Free energy of the spin-1 Ising antiferromagnet in a field on the honeycomb lattice

The infinite honeycomb lattice has sites A and B in each cell (x,y). The bonds are A–B, A–B(−1,0), A–B(0,−1) and their translates, where a bare letter means cell 0. Each site has a spin σ = +1, 0 or −1. The Boltzmann weight has a factor (3/5)^(σᵢσⱼ) for each bond and 5^σᵢ for each site. Z sums these weights on a box of N sites with free boundaries. Bound p = lim (ln Z)/N, which is −βf per site.

Bounds are rounded outwards (lower ones down, upper ones up). Gaps and percentages come from the printed numbers.

Give the states +, 0, − independent probabilities (8/13, 7/26, 3/26) on every site. By Gibbs–Bogoliubov, p is at least any state's entropy plus its mean log weight, here 0.9012 + (3/8) ln(3/5) + (1/2) ln 5, so p ≥ 1.5143.

Order the sites by y, then x, then letter, and write the weight as a product of one factor W per site, which depends on that site and on a few earlier ones, its shield. Summing over the last site turns its W into a number R(shield), and so on backwards, so each site multiplies Z by between min R and max R. Moving a positive factor from some sites in one W to their translates in another leaves p unchanged, and can make R more even. Each site is numbered 0, and its shield 1, 2, … is the first k of its list, but always includes those before the semicolon, with which it interacts.
A: B(−1,0), B(0,−1); B(1,−1), B(2,−1), B(3,−1), B(−2,0)
B: A; B(1,−1), B(−1,0), B(2,−1), B(3,−1), B(−2,0)

With nothing moved, only the sites that interact with site 0 matter.
A: W = (3/5)^(σ₀σ₁ + σ₀σ₂) · 5^σ₀, so R(++) = 1.800 + 1 + 0.556 = 3.356, R(+0) = R(0+) = 3.000 + 1 + 0.333 = 4.333, R(+−) = R(00) = R(−+) = 5.000 + 1 + 0.200 = 6.200, R(0−) = R(−0) = 8.333 + 1 + 0.120 = 9.453, R(−−) = 13.89 + 1 + 0.07 = 14.96.
B: W = (3/5)^(σ₀σ₁) · 5^σ₀, so R(+) = 3 + 1 + 1/3 = 13/3, R(0) = 5 + 1 + 1/5 = 31/5, R(−) = 25/3 + 1 + 3/25 = 709/75.
Hence, rounding outwards, 3.355 × 13/3 ≤ e^(2p) ≤ 14.97 × 709/75, and 1.338 ≤ p ≤ 2.477.

At k = 1, move factors from 1 of B to 0 of A; 1 of A to 0 of B and 2 of A to 0 of B.
A: W = (3/5)^(σ₀σ₁ + σ₀σ₂) · 5^σ₀ · (17/16)^(σ₀²) · (7/5)^(σ₁ + σ₂) · (13/17)^σ₀, so R(++) = 2.8665 + 1.9600 + 1.5129 ≈ 6.339, R(+0) = R(0+) = 3.413 + 1.400 + 0.648 = 5.461, R(+−) = R(00) = R(−+) = 4.0625 + 1 + 0.2779 ≈ 5.340, R(0−) = R(−0) = 4.8363 + 0.7143 + 0.1191 ≈ 5.670, R(−−) = 5.758 + 0.510 + 0.051 = 6.319.
B: W = (3/5)^(σ₀σ₁) · 5^σ₀ · (16/17)^(σ₁²) · (5/7)^(2σ₀) · (17/13)^σ₁, so R(+) = 1.884 + 1.231 + 0.804 = 3.919, R(0) = 2.551 + 1 + 0.392 = 3.943, R(−) = 3.060 + 0.720 + 0.169 = 3.949.
Hence, rounding outwards, 5.340 × 3.918 ≤ e^(2p) ≤ 6.340 × 3.950, and 1.520 ≤ p ≤ 1.611.

At k = 2, move factors from 1 of B to 0 of A; 1,2 of A to 0,2 of B; 1 of A to 0 of B; 2 of A to 0 of B and 2 of B to 0 of B.
A: W = (3/5)^(σ₀σ₁ + σ₀σ₂) · 5^σ₀ · (29/27)^(σ₀²) · (11/12)^(σ₁σ₂) · (7/5)^(σ₁ + σ₂) · (34/45)^σ₀, so R(++) = 2.624 + 1.797 + 1.419 = 5.840, R(+0) = R(0+) = 3.4084 + 1.4000 + 0.6634 ≈ 5.472, R(+−) = R(−+) = 4.4265 + 1.0909 + 0.3102 ≈ 5.828, R(00) = 4.058 + 1 + 0.284 = 5.342, R(0−) = R(−0) = 4.8305 + 0.7143 + 0.1218 ≈ 5.667, R(−−) = 5.271 + 0.468 + 0.048 = 5.787.
B: W = (3/5)^(σ₀σ₁) · 5^σ₀ · (27/29)^(σ₁²) · (12/11)^(σ₀σ₂) · (5/7)^(2σ₀) · (45/34)^σ₁ · (22/21)^(σ₀ − σ₂), so R(++) = 2.058 + 1.176 + 0.672 = 3.906, R(+0) = 3.977, R(+−) = 4.067, R(0+) = 4.065, R(00) = 4.047, R(0−) = 4.042, R(−+) = 3.263 + 0.671 + 0.138 = 4.072, R(−0) = 3.995, R(−−) = 3.926.
Hence, rounding outwards, 5.341 × 3.906 ≤ e^(2p) ≤ 5.841 × 4.073, and 1.518 ≤ p ≤ 1.585.

Next, arbitrary moved factors are optimized for each side separately, the lower one by a local search. The upper bound is then the Markov entropy decomposition, which replaces the entropy per site by that of a site given its shield. Gaps are relative to Δ = p − 1.0986, the gain over uniformly random states, which is 0.461 at the midpoint of the best bounds.
k | shield states | p ≥ | p ≤ | gap/Δ | time
1 | 12 | 1.545 | 1.585 | 8.7% | 0.2 s
2 | 18 | 1.5533 | 1.5629 | 2.1% | 0.2 s
3 | 54 | 1.5585 | 1.5608 | 0.50% | 0.2 s
4 | 162 | 1.55928 | 1.55947 | 0.041% | 0.3 s
5 | 486 | 1.55933 | 1.55945 | 0.026% | 0.5 s
6 | 1,458 | 1.559371 | 1.559382 | 0.0024% | 6 s

Adding B(2,−1) for A and B(2,−1) for B at k = 4 divides the gap by 12, while adding B(3,−1) for A and B(3,−1) for B at k = 5 removes 37% of it. The Bethe approximation, 1.559303, lies 0.015% of Δ below the best lower bound. At k = 5, the upper bound is 2.477 with nothing moved, 1.5850 with one-site factors, 1.55966 with pairs and 1.55945 with triples, as with all factors.

The local distribution that attains the k = 6 upper bound has, uncertified, ⟨σᵢσⱼ⟩ = 0.091 and ⟨σᵢ⟩ = 0.462, against 0.250 and 0.500 in the product state. With the weight 5^(σᵢ) changed to w^(σᵢ), the bounds on p are these.
w | product state ≥ | k = 5 ≥ | k = 5 ≤
2 | 1.177 | 1.2577 | 1.2588
3 | 1.295 | 1.36113 | 1.36163
4 | 1.409 | 1.46343 | 1.46367
5 | 1.514 | 1.55933 | 1.55945
6 | 1.610 | 1.648272 | 1.648336
8 | 1.779 | 1.807400 | 1.807422
15 | 2.216 | 2.2281524 | 2.2281536